Ground state of 21 particles with the Riesz repulsion 1/r² on a prolate spheroid

21 identical classical particles lie on the spheroid ρ² + (z/1.5)² = 1 (ρ is the distance from the z axis). Each of the 210 pairs adds v = 1/r², with r the straight-line distance. Enclose the lowest energy E₀ over all configurations.

Bounds are rounded outwards (lower ones down, upper ones up) after allowing for numerical error, which can move even a round value. Gaps come from the printed bounds.

The tangent in r² at r = 2.17 gives v ≥ 0.42472 − 0.045099r² (rounded outwards). All points lie in a ball of squared radius 2.25, so Σ_pairs r² ≤ 992.25, and E₀ ≥ 44.4. A regular 21-gon at ρ = 1 has the distances 0.298, 0.59, 0.868, 1.127, 1.36, 1.564, 1.732, 1.862, 1.95, 1.994. Unrounded, they give v = 11.2544, 2.87751, 1.32799, 0.787825, 0.540383, 0.408991, 0.333333, 0.288508, 0.263024, 0.251404, so E₀ ≤ 386.

The best of 600 numerical descents (point group C2), with its particles grouped by place on the meridian, and with distances and energies from the unrounded positions:
particles | ρ | z | azimuths φ (°) | nearest r | Σv within
1 | 0.2 | 1.47 | 188 | 0.818 | 0
5 | 0.58 to 0.86 | 0.76 to 1.22 | 0 84 148 212 282 | 0.82 to 0.89 | 8.82
2 | 0.955 | 0.44 to 0.45 | 33 334 | 0.91 to 0.94 | 1.12
5 | 0.99 to 1 | −0.23 to 0.23 | 93 140 195 251 298 | 0.89 to 0.95 | 6.68
2 | 0.955 | −0.45 to −0.44 | 57 358 | 0.91 to 0.94 | 1.12
5 | 0.58 to 0.86 | −1.22 to −0.76 | 31 108 179 243 307 | 0.82 to 0.89 | 8.82
1 | 0.2 | −1.47 | 203 | 0.818 | 0
Pairs between rows add 85.33. The total, verified and rounded up, gives E₀ ≤ 111.89.

Let K(x, x′) = Σ_m K_m(s, s′) cos m(φ − φ′), s being the place on the meridian. If each K_m is a positive semidefinite form in a few functions of s, then Σ_ij K, with i = j included, is a sum of squares. Subtracting it and sharing the one-body terms among the pairs gives E₀ ≥ 210 min [v − 2K(x, x′) + W(x) + W(x′)] with W = −K(x, x)/20. With functions adapted to the trial configuration above, a semidefinite program picks K at sampled positions, and the minimum is then bounded rigorously on small cells that cover all positions. Its dual, the relaxed optimum, is a pair distribution that no configuration need have. The table gives its (uncertified) particle count and mean z in zones cut midway between the rows above. Gaps are relative to 21a|v′(a)| = 53.5, with a = 0.886 the median nearest distance.
functions for m = 0, 1, … | relaxed optimum | lower bound | gap | seconds
5 3 1 | 1.05 at 1.48, 8.81 at 0.73, 0.73 at 0.48, 0.11 at −0.2, 0.41 at −0.56, 9.14 at −0.76, 0.75 at −1.49 | 92.8 | 36% | 6.0
6 4 3 2 | 1.67 at 1.46, 2.59 at 1.05, 5.87 at 0.48, 0.74 at ≈0, 5.87 at −0.48, 2.6 at −1.05, 1.66 at −1.46 | 104.35 | 14% | 6.2
9 7 5 4 3 1 | 0.8 at 1.43, 5.79 at 0.97, 1.19 at 0.39, 5.65 at −0.01, 0.99 at −0.41, 5.81 at −0.97, 0.77 at −1.44 | 110.97 | 1.7% | 7.3
12 10 9 7 6 5 3 2 1 | 0.85 at 1.45, 5.16 at 0.99, 1.96 at 0.47, 5.07 at ≈0, 1.96 at −0.47, 5.22 at −1, 0.78 at −1.46 | 111.49 | 0.75% | 12
13 12 12 11 9 8 7 5 4 3 1 | 0.93 at 1.45, 4.85 at 1.01, 2.45 at 0.47, 4.49 at ≈0, 2.47 at −0.47, 4.88 at −1, 0.93 at −1.45 | 111.54 | 0.65% | 17

Of the best kernel's gap of 0.35 (with shares from unrounded values), 32% is the trial's Σ_ij K, led by m = 3 (12%), m = 2 (5%) and m = 1 (4%). Passing from sampled positions to whole cells loses 25%, and the rest is pairs above the minimum.

The number n of particles with |z| < 1.5 cos(7π/16) ≈ 0.293 is 5 in the trial and 3.83 in the best kernel's relaxed optimum. Adding up the table's zones by their means would give 4.49, but the cut runs through a zone. Once n is fixed, pairs with two, one or no particles there can have separate minima. For n = 5 a new kernel gives 10 × 0.53145 + 80 × 0.53118 + 120 × 0.53113 ≥ 111.54. One more kernel is made for n = 0 to 4 together and one for n = 6 to 21 together (35 s in all), and each n takes the best bound from any kernel, the earlier ones included:
n | E, at least
0 to 6 | 111.54
7 to 8 | 111.55
9 to 10 | 111.56
11 to 12 | 111.57
13 to 14 | 111.58
15 to 16 | 111.59
17 | 111.60
18 to 19 | 111.61
20 to 21 | 111.62
No value of n is ruled out. In all, 111.54 ≤ E₀ ≤ 111.89, a gap of 0.65% against the tangent's 126%.